Branching on symmetry in a 2-RDM bound: 8 electrons in 6 orbitals of dihydroxycarbene with its C–O3 bond stretched to 1.50 Å

Dihydroxycarbene (CH₂O₂, SMILES O[C]O, with its heavy atoms numbered from the left), with its C–O3 bond stretched from 1.29 to 1.50 Å. We keep 8 electrons in 6 localized RHF/6-31G orbitals, and freeze the other 16. Filled in the mean field: 1 = σ(C–O3), 2 = p(O1), 3 = p(O3), 4 = sp(C). Empty: 5 = p(C), 6 = σ*(C–O3).

H = Σ h_pq E_pq + ½ Σ (pq|rs)(E_pq E_rs − δ_qr E_ps), where E_pq = a_p†a_q + b_p†b_q, and a and b annihilate up and down electrons. Our bounds are for this finite model, defined by these rounded integrals, with h_pq = h_qp, (pq|rs) = (qp|rs) = (rs|pq) and all others zero. Repulsion integrals under 6 were replaced by their mean field. All energies are in millihartree.
h11 = −4283, h22 = −3021, h33 = −3511, h44 = −3209, h55 = −3112, h66 = −3298, h14 = −174, h16 = 106, h23 = −46, h25 = −175, h35 = 44, h46 = −147
(11|11) = 784, (11|22) = 290, (11|33) = 624, (11|44) = 399, (11|55) = 445, (11|66) = 645, (22|22) = 696, (22|33) = 231, (22|44) = 331, (22|55) = 422, (22|66) = 339, (33|33) = 717, (33|44) = 299, (33|55) = 350, (33|66) = 508, (44|44) = 670, (44|55) = 531, (44|66) = 487, (55|55) = 566, (55|66) = 506, (66|66) = 633
(13|13) = 60, (14|14) = 14, (15|15) = 15, (16|16) = 170, (24|24) = 9, (25|25) = 81, (35|35) = 47, (36|36) = 21, (45|45) = 78, (46|46) = 48, (56|56) = 31
(11|14) = 20, (11|16) = −106, (11|25) = 54, (11|35) = −48, (11|46) = 62, (22|16) = 55, (22|23) = −11, (22|25) = −124, (22|35) = 40, (22|46) = −16, (33|16) = −156, (33|23) = −10, (33|25) = 37, (33|35) = −109, (33|46) = 47, (44|14) = 6, (44|16) = 99, (44|23) = 18, (44|25) = 75, (44|35) = 56, (44|46) = −22, (55|14) = 15, (55|16) = 84, (55|23) = 14, (55|25) = 52, (55|35) = 50, (55|46) = 7, (66|14) = 17, (66|23) = 8, (66|25) = 59, (66|35) = −7, (66|46) = 34
(12|56) = 6, (13|36) = −25, (13|45) = 16, (13|56) = 22, (14|16) = 15, (14|35) = 6, (14|46) = 22, (15|36) = 11, (15|45) = 16, (15|56) = 17, (16|23) = 12, (16|25) = 15, (16|35) = 70, (16|46) = −10, (23|25) = 12, (23|35) = 8, (24|34) = 6, (24|45) = 24, (24|56) = 6, (25|35) = 7, (26|56) = 9, (34|45) = 18, (34|56) = 6, (35|46) = −7, (45|56) = 21

We want a narrow window on the energy E of the lowest singlet. Does symmetry help more than further positivity conditions? The variational 2-RDM (two-electron reduced density matrix) lower bound, or bootstrap, is a semidefinite program. Its unknowns are the one- and two-body moments (expectation values), and it minimizes ⟨H⟩ under conditions that the true state meets. The moments that it finds, the minimizer, need not be those of any state. They can be taken real, and averaged over spin rotations and the changes of orbitals' signs that leave H unchanged. We start with the sum rules ⟨N⟩ = 8, ⟨E_pq N⟩ = 8⟨E_pq⟩ and ⟨S²⟩ = 0, and with ⟨O†O⟩ ≥ 0 for every O that removes two electrons (the P condition), adds two (Q) or moves one (G). Our plan from the start is to branch on a symmetry. In the first step we compare that with some cheap conditions, and then we set a target for the gap. At each later step we try further conditions, going on to larger ones, up to a limit, if none gains much. We shortlist them by their results, and from that list keep the cheapest that meets the target, or else the cheapest that gains at least nine tenths as much as the best.

For orbital 1, say, α1 = a1†a1, β1 = b1†b1, α1′ = 1 − α1, n1 = E11, m1 = 2 − n1, S1 is its spin, and z1, s1 and d1 project on zero, single and double occupation. A configuration lists the number of electrons in each orbital. The upper bound comes from a trial state, here the lowest singlet eigenvector, at −16696.103. Its main configurations, with their weights rounded down, are 222200 95.9%, 222020 1.3%, 121211 0.71%, 022202 0.69%, 202220 0.35%, 221210 0.29%. Numbers are computed in floating point unless they are called proved. Proved bounds are rounded outwards. Unproved energies and gains can be off by 1 in their last digit, as we round them so that they add up. Working uses the printed numbers, an expectation value given without working uses the unrounded moments, and a 0 may be a small number rounded.

Step 1. P, Q and G give −16697.893, which leaves a gap of 1.790. We show a few of the moments, rounded, in units of 10⁻⁴. We mostly pick ones that differ a lot from the trial state's, or that a test below depends on.
moment | meaning | trial state | minimizer
d6 | σ*(C–O3) doubly occupied | 95 | 111
n5 | electrons in p(C) | 503 | 559
m1m4 | holes in σ(C–O3) times holes in sp(C) | 12 | 77
n5n6 | electrons in p(C) times electrons in σ*(C–O3) | 101 | 189
S3·S6 | spin correlation of p(O3) and σ*(C–O3) | 10 | 17
E61² | a pair from σ(C–O3) to σ*(C–O3) | −1659 | −1769
E64² | a pair from sp(C) to σ*(C–O3) | −715 | −938
Against the trial state, the minimizer changes the terms of H that move no electrons by +3.21. Among the others, it saves most on moving a pair from σ(C–O3) to σ*(C–O3) (−1.87), then a pair from sp(C) to σ*(C–O3) (−1.07).
With K = n5 + n6 electrons excited, ⟨K(K − 1)⟩/⟨K⟩ would be 1 for double excitations alone. It is 1.00 in the trial state and 1.23 in the minimizer, whose excitations come in larger bunches.

To find the numbered tests, we scan thousands of simple inequalities at the minimizer, and pick a few that it breaks, favouring short ones with a large estimated gain. For contrast, we sometimes add one that it meets.

(1) W = S1·S6 − S3·S6 vanishes unless σ*(C–O3) has an unpaired electron. If only orbital 1 has one too, W ≥ −¾, and if only 3 has, W ≥ −¼. If both have, W is 0 in the quartet and ±½√3 in the doublets. So, rounding down, W ≥ −⅞ s6.
⟨⅞ s6 + S1·S6 − S3·S6⟩ = ⅞(69) + (−49) − 17 ≈ −5.6, which is impossible. The trial state gives 11.7.

Erdahl's T2 condition is ⟨O†O + OO†⟩ ≥ 0 for any sum O of products of a creator followed by two annihilators. The three-body terms cancel. Braces limit O to some orbitals. Three sets in braces give the orbitals for each of O's three factors. Doublet or quartet limits O to that spin. We can ask that a few orbitals have a positive reduced density matrix, with only the electron numbers and spins that the other orbitals can complete. Its higher moments are new unknowns, shared with any other condition on those orbitals.
A condition's cost is its number of Lagrange multipliers: one for an equation or inequality, and r(r + 1)/2 for each spin block with r rows, which makes 2034 for P, Q and G. Its least eigenvalue is that of its matrix at the current minimizer, in the moments' units, with a row for each distinct product of operators. Its gain is the rise in the bound when we add it and solve again. A density matrix has a row for each allowed state. Higher moments are chosen to make the least eigenvalue as large as possible, even where kept conditions share them.
To search for good orbitals for a type of condition, we estimate the gains of many choices, solve with up to three of the most promising, and list the best. Other candidates may just take the orbitals of a numbered test. In all we solve with 9 conditions, and list 5.
condition | cost | least eigenvalue | gain
quartet T2 on {1,4,6} | 45 | −16 | 0.347
density matrix of {1,4,6} | 91 | −1.9 | 0.562
(1) for every choice of orbitals | 120 | – | 0.017
doublet T2 on {1,4}†{1,4}{3,5} | 136 | −15 | 0.111
quartet T2 on {4,5,6}†{1,5,6}{4,5,6} | 171 | −16 | 0.533

Now consider symmetry. Every term of H changes the number of electrons in {1,4,6} by an even amount, so an eigenstate can be taken to have a definite parity there, which is that of the number of singly occupied orbitals.
{1,4,6} is even in the trial state, which requires four inequalities. The minimizer does worst on −s1 + s4 + s6 ≥ 0, with ⟨−s1 + s4 + s6⟩ = −86 + 31 + 69 = 14, which passes this test.

We can add the density matrix of such a set with both parities, or branch: solve once with only its even states and once with only its odd ones, and take the lower of the two bounds.
orbitals | both parities | even | odd | gain
{1,4,6} | −16697.331 | −16697.287 | −16455.094 | 0.606
As planned, we branch on {1,4,6}, which gains more than the best of the conditions above, though we put a low cap on their cost. The density matrix with both parities already gives 0.562 of that gain. Adding all of T1 instead, as defined below, would gain 0.676 at a cost of 2695. The odd branch is already above the trial state, so only the even one needs more work, and its gap is 1.184. We set a target of 0.15. From now on, a density matrix keeps only the states that can occur in that branch.

Step 2. The unit is now 10⁻⁵.
moment | meaning | trial state | minimizer
z3 | p(O3) empty | 200 | 299
m3m4 | holes in p(O3) times holes in sp(C) | 118 | 593
S3·S6 | spin correlation of p(O3) and σ*(C–O3) | 97 | 219
S4·S5 | spin correlation of sp(C) and p(C) | −1 | 76
E61² | a pair from σ(C–O3) to σ*(C–O3) | −16586 | −17324

T1 is like T2, but for products of three annihilators. The negative eigenvalues of the whole T1 matrix, over spin orbitals, add up to −1118 in those units, with most weight on products of the orbitals 455 (26%), 366 (12%), 456 (12%) and 356 (10%). Those of T2 add up to −12458, led by 4†36 (6%), 5†16 (6%), 3†45 (5%) and 1†45 (4%).

(2) The spin of p(C) can couple to sp(C) only while that holds one electron, and S4·S5 is −¾ in a singlet and ¼ in a triplet. So S4·S5 ≤ ¼ s4.
⟨¼ s4 − S4·S5⟩ = ¼(200) − 76 = −26, which is impossible. The trial state gives 45. Mixing in 26/71 ≈ 37% of the trial state would repair it, so alone it can close at most that much of the gap.

(3) W = 5 S3·S5 − 3 S3·S6 vanishes unless p(O3) has an unpaired electron. If only orbital 5 has one too, W ≥ −15/4, and if only 6 has, W ≥ −¾. If both have, W is ½ in the quartet and −4 or 3 in the doublets. So W ≥ −4 s3.
⟨4 s3 + 5 S3·S5 − 3 S3·S6⟩ = 4(1148) + 5(−847) − 3(219) = −300, which is impossible. The trial state gives 121. So alone it can close at most 300/421 ≈ 71% of the gap.

T2′ extends T2 by letting each of its two squares add its own single annihilators, on any of the same orbitals, to O.
We solve with 27 conditions, and list 12. From a long list like this one we also drop some at random, but never the best of all.
condition | cost | least eigenvalue | gain
(2) alone | 1 | – | 0.010
(3) alone | 1 | – | 0.018
(2) for every choice of orbitals | 30 | – | 0.011
quartet T2 on {3,4,5} | 45 | −49 | 0.061
quartet T1 on {1,2,3,4,5} | 55 | 340 | 0.000
T2′ on {4,5} | 81 | −14 | 0.001
(3) for every choice of orbitals | 120 | – | 0.019
T1 on {1,6}{3,5}{1,4,6} | 157 | −52 | 0.058
quartet T2 on {3,5,6}†{1,4,6}{3,4,6} | 171 | −75 | 0.138
quartet T2 on {4,5,6}†{1,5,6}{4,5,6} | 171 | −80 | 0.148
quartet T1 | 210 | 2.1 | 0.000
quartet T2 on {1,3,4,5,6}†{1,5,6}{3,5,6} | 465 | −107 | 0.274
We keep quartet T2 on {1,3,4,5,6}†{1,5,6}{3,5,6}, and the gap falls to 0.910.

Step 3. The unit is now 10⁻⁴.
moment | meaning | trial state | minimizer
d5 | p(C) doubly occupied | 194 | 206
m3m4 | holes in p(O3) times holes in sp(C) | 12 | 45
n5n6 | electrons in p(C) times electrons in σ*(C–O3) | 101 | 146
S2·S5 | spin correlation of p(O1) and p(C) | −2 | −4
E61² | a pair from σ(C–O3) to σ*(C–O3) | −1659 | −1716

The negative eigenvalues of T1 add up to −53, led by 455 (27%), 456 (16%), 355 (10%) and 166 (8%). Those of T2 add up to −641, led by 1†45 (7%), 5†16 (5%), 4†36 (5%) and 3†45 (5%).

(4) This tests the spins and occupations of p(O1), p(O3) and p(C) with the T2 operators u = b5†a3a5, v = b2†a2a3 and w = b1†a1a3, writing (u,v) for ⟨u†v + vu†⟩.
(u,u) = ⟨α3α5β5′ + α3′α5′β5⟩ = ⟨½ n5 − d5 + ⅔ S3·S5⟩ = ½(527) − 206 + ⅔(−83) ≈ 2.2
(v,v) = ⟨α2β2′α3 + α2′β2α3′⟩ = ⟨½ m2 − z2 + ⅔ S2·S3⟩ = ½(81) − 38 + ⅔(0) = 2.5
(w,w) = ⟨α1β1′α3 + α1′β1α3′⟩ = ⟨½ m1 − z1 + ⅔ S1·S3⟩ = ½(238) − 78 + ⅔(−14) ≈ 32
(u,v) = ⟨a2†b5†b2a5⟩ = ⟨−⅔ S2·S5⟩ = −⅔(−4) ≈ 2.7
(u,w) = ⟨a1†b5†b1a5⟩ = ⟨−⅔ S1·S5⟩ = −⅔(11) ≈ −7.3
(v,w) = ⟨−a1†b2†b1a2⟩ = ⟨⅔ S1·S2⟩ = ⅔(0) = 0
For O = 4u − 3v + w, (O,O) = 16(2.2) + 9(2.5) + 32 − 24(2.7) + 8(−7.3) − 6(0) = −33.5, which is impossible. The trial state gives 8.1.

We solve with 17 conditions, and list 8.
condition | cost | least eigenvalue | gain
(4) with any coefficients | 6 | −1.2 | 0.019
T2′ on {1,2} | 81 | 2.3 | 0.000
density matrix of {1,4,5,6} | 159 | −1.4 | 0.294
quartet T1 | 210 | 0.41 | 0.000
T2 on {1,2,5}†{3}{1,2,5} | 216 | −1.3 | 0.019
quartet T2 on {1,3,4,5} | 300 | −4.8 | 0.084
T1 on {1,3,4,5,6} | 875 | −3.5 | 0.050
T2′ on {3,4,5}†{3,5}{1,3,4} | 981 | −4.1 | 0.052
We keep the density matrix of {1,4,5,6}, and the gap falls to 0.616.

Step 4. The unit is now 10⁻⁵.
moment | meaning | trial state | minimizer
m3 | holes in p(O3) | 1527 | 1638
n5 | electrons in p(C) | 5029 | 5187
z2 | p(O1) empty | 355 | 364
E61² | a pair from σ(C–O3) to σ*(C–O3) | −16586 | −16939
E62E65 | electrons from p(O1) to σ*(C–O3) and from p(C) to σ*(C–O3) | −29 | −219
Against the trial state, the minimizer changes the terms of H that move no electrons by +1.77. Among the others, it saves most on moving a pair from σ(C–O3) to σ*(C–O3) (−0.60), then a pair from p(O3) to p(C) (−0.32), then an electron from σ(C–O3) to σ*(C–O3) (−0.23).

The negative eigenvalues of T1 add up to −176, led by 366 (21%), 166 (20%), 156 (14%) and 356 (12%). Those of T2 add up to −3264, led by 4†36 (4%), 4†35 (4%), 3†14 (4%) and 1†36 (3%).

(5) This tests the amplitude for moving two electrons from σ(C–O3) and p(C) to p(O1) and σ*(C–O3) with the T2 operators u = b2†a2a6, v = b2†a2a4, w = b2†a1a5 and x = b6†a2a5.
(u,u) = ⟨α2β2′α6 + α2′β2α6′⟩ = ⟨½ m2 − z2 + ⅔ S2·S6⟩ = 14
(v,v) = ⟨α2β2′α4 + α2′β2α4′⟩ = ⟨½ m2 − z2 + ⅔ S2·S4⟩ = 22
(w,w) = ⟨α1β2′α5 + α1′β2α5′⟩ = ⟨½ m1 − ¼ m1m2 − ¼ m1n5 + ¼ m2n5 + ⅓ S1·S2 + ⅓ S1·S5 + ⅓ S2·S5⟩ = 1319
(x,x) = ⟨α2α5β6′ + α2′α5′β6⟩ = ⟨½ n5 − ¼ m2n5 + ¼ m2n6 − ¼ n5n6 + ⅓ S2·S5 + ⅓ S2·S6 + ⅓ S5·S6⟩ = 1893
(u,v) = ⟨−a6†a4α2′ + a6†a4β2′⟩ = ⟨⅙ E64m2 − ⅓ E62E24⟩ = −8
(u,w) = ⟨a2†a6†a5a1⟩ = ⟨⅙ E21E65 − ⅙ E61E25⟩ = −146
(u,x) = ⟨−a6†b6†b2a5⟩ = ⟨−½ E62E65⟩ = 110
(v,w) = ⟨a1†a5†a4a2⟩ = ⟨⅙ E12E54 − ⅙ E52E14⟩ = −4
(v,x) = ⟨−a4†b6†b2a5⟩ = ⟨−⅙ E42E65 − ⅓ E62E45⟩ = 23
(w,x) = ⟨−a1†b6†b2a2⟩ = ⟨−½ E12E62⟩ = −4
For O = 20u + 6v + 2w − x, (O,O) = 400(14) + 36(22) + 4(1319) + 1893 + 240(−8) + 80(−146) − 40(110) + 24(−4) − 12(23) − 4(−4) = −4795, which is impossible. The trial state gives 4414.

(6) The spin of p(O1) can't pair fully with p(C) and σ*(C–O3) at once. They have spin j ≤ 1, and its product with a spin ½ is at least −(j + 1)/2. So S2·(S5 + S6) ≥ −s2.
⟨s2 + S2·S5 + S2·S6⟩ = 46 + (−29) + (−13) = 4, so it holds. The trial state gives 13.8.

We solve with 22 conditions, and list 11.
condition | cost | least eigenvalue | gain
(5) with any coefficients | 10 | −11 | 0.009
T2′ on {1,2} | 81 | 4.6 | 0.000
quartet T2 on {1,2,5,6} | 300 | −17 | 0.019
density matrices of {1,2,3}, {1,2,5}, {2,5,6} and {3,4,5} | 320 | −1.9 | 0.044
density matrix of {3,4,5,6} | 364 | −2.6 | 0.164
T2 on {2,6}†{1,2}{4,5,6} | 378 | −11 | 0.009
quartet T2 on {1,3,4,5}†{1,4,5,6}{3,4,5,6} | 820 | −35 | 0.124
T1 on {3,5}{1,2,4,5,6}{1,2,4,5,6} | 1171 | −27 | 0.048
quartet T2 on {1,3,4,5,6} | 1275 | −46 | 0.167
all of T1 | 2695 | −37 | 0.078
T2 on {1,3,4,5}†{1,3,4}{4,5,6} | 2874 | −24 | 0.069
We keep the density matrix of {3,4,5,6}, and the gap falls to 0.452.

Step 5. The unit is now 10⁻⁴.
moment | meaning | trial state | minimizer
m3 | holes in p(O3) | 153 | 162
n5 | electrons in p(C) | 503 | 514
n6 | electrons in σ*(C–O3) | 277 | 287
E61² | a pair from σ(C–O3) to σ*(C–O3) | −1659 | −1684
E61E53 | electrons from σ(C–O3) to σ*(C–O3) and from p(O3) to p(C) | −1616 | −1651

The negative eigenvalues of T1 add up to −11, led by 166 (25%), 356 (18%), 366 (18%) and 156 (13%). Those of T2 add up to −197, led by 2†26 (4%), 2†16 (4%), 5†56 (4%) and 1†36 (3%).

A triangle inequality says that the probabilities of an occupation pattern on three spin orbitals and of its opposite have a nonnegative sum.
We solve with 9 conditions, and list 6.
condition | cost | least eigenvalue | gain
quartet T1 | 210 | 0.89 | 0.000
all triangle inequalities | 440 | 0.24 | 0.000
quartet T2 on {1,3,4,5,6} | 1275 | −2.8 | 0.077
all of T1 | 2695 | −3.5 | 0.051
T2′ on {1,2,5,6} | 2928 | −2.6 | 0.017
T2′ on {1,2,3,4,5}†{4,5,6}{1,3,5,6} | 7363 | −3.2 | 0.208
We keep T2′ on {1,2,3,4,5}†{4,5,6}{1,3,5,6}, and the gap falls to 0.244.

Step 6. The unit is now 10⁻⁵.
moment | meaning | trial state | minimizer
m3 | holes in p(O3) | 1527 | 1566
n5 | electrons in p(C) | 5029 | 5085
n6 | electrons in σ*(C–O3) | 2773 | 2839
E61² | a pair from σ(C–O3) to σ*(C–O3) | −16586 | −16699
E61E53 | electrons from σ(C–O3) to σ*(C–O3) and from p(O3) to p(C) | −16162 | −16297

The negative eigenvalues of T1 add up to −79, led by 166 (28%), 366 (18%), 156 (14%) and 355 (14%). Those of T2 add up to −602, led by 2†26 (6%), 4†46 (4%), 4†26 (4%) and 1†16 (4%).

We solve with 12 conditions, and list 8.
condition | cost | least eigenvalue | gain
density matrices of {1,2,3}, {1,2,4}, {1,2,5} and {1,2,6} | 320 | 0.01 | 0.000
quartet T2 on {1,3,4,5,6} | 1275 | −8.0 | 0.016
T1 on {3,4,6}{1,2,3,5}{1,2,4,5,6} | 2020 | −18 | 0.014
all of T1 | 2695 | −20 | 0.017
T2′ on {2,3,4,6} | 2928 | −4.4 | 0.000
T2 on {1,2,4,5,6}†{2,3,4,5,6}{1,2,3,4,5,6} | 18250 | −14 | 0.039
all of T2 | 27531 | −27 | 0.219
all of T2′ | 30201 | −52 | 0.219
We keep all of T2, and the gap falls to 0.025.

That meets the target. Without branching, the same additions and the density matrix of {1,4,6} with both parities would leave 0.026. For comparison, the even branch would leave 0.856 with all of T1 at a cost of 2695, or 0.030 with all of T2′ at a cost of 30201.

For the conditions that we kept, the Lagrange multipliers write H as a constant plus terms with nonnegative expectation values (a sum-of-squares certificate, too long to print). Rounding them and the trial state, checking in exact arithmetic and rounding the result outwards proves that the odd branch is at least −16455.094, and that −16696.128 ≤ E ≤ −16696.102.
Evaluating the certificate in the trial state shows where the remaining gap is, rounded so as to add up: 0.002 in Q, 0.001 in the density matrix of {1,4,5,6}, 0.001 in the density matrix of {3,4,5,6} and 0.021 in all of T2. The other conditions have under 0.001 each.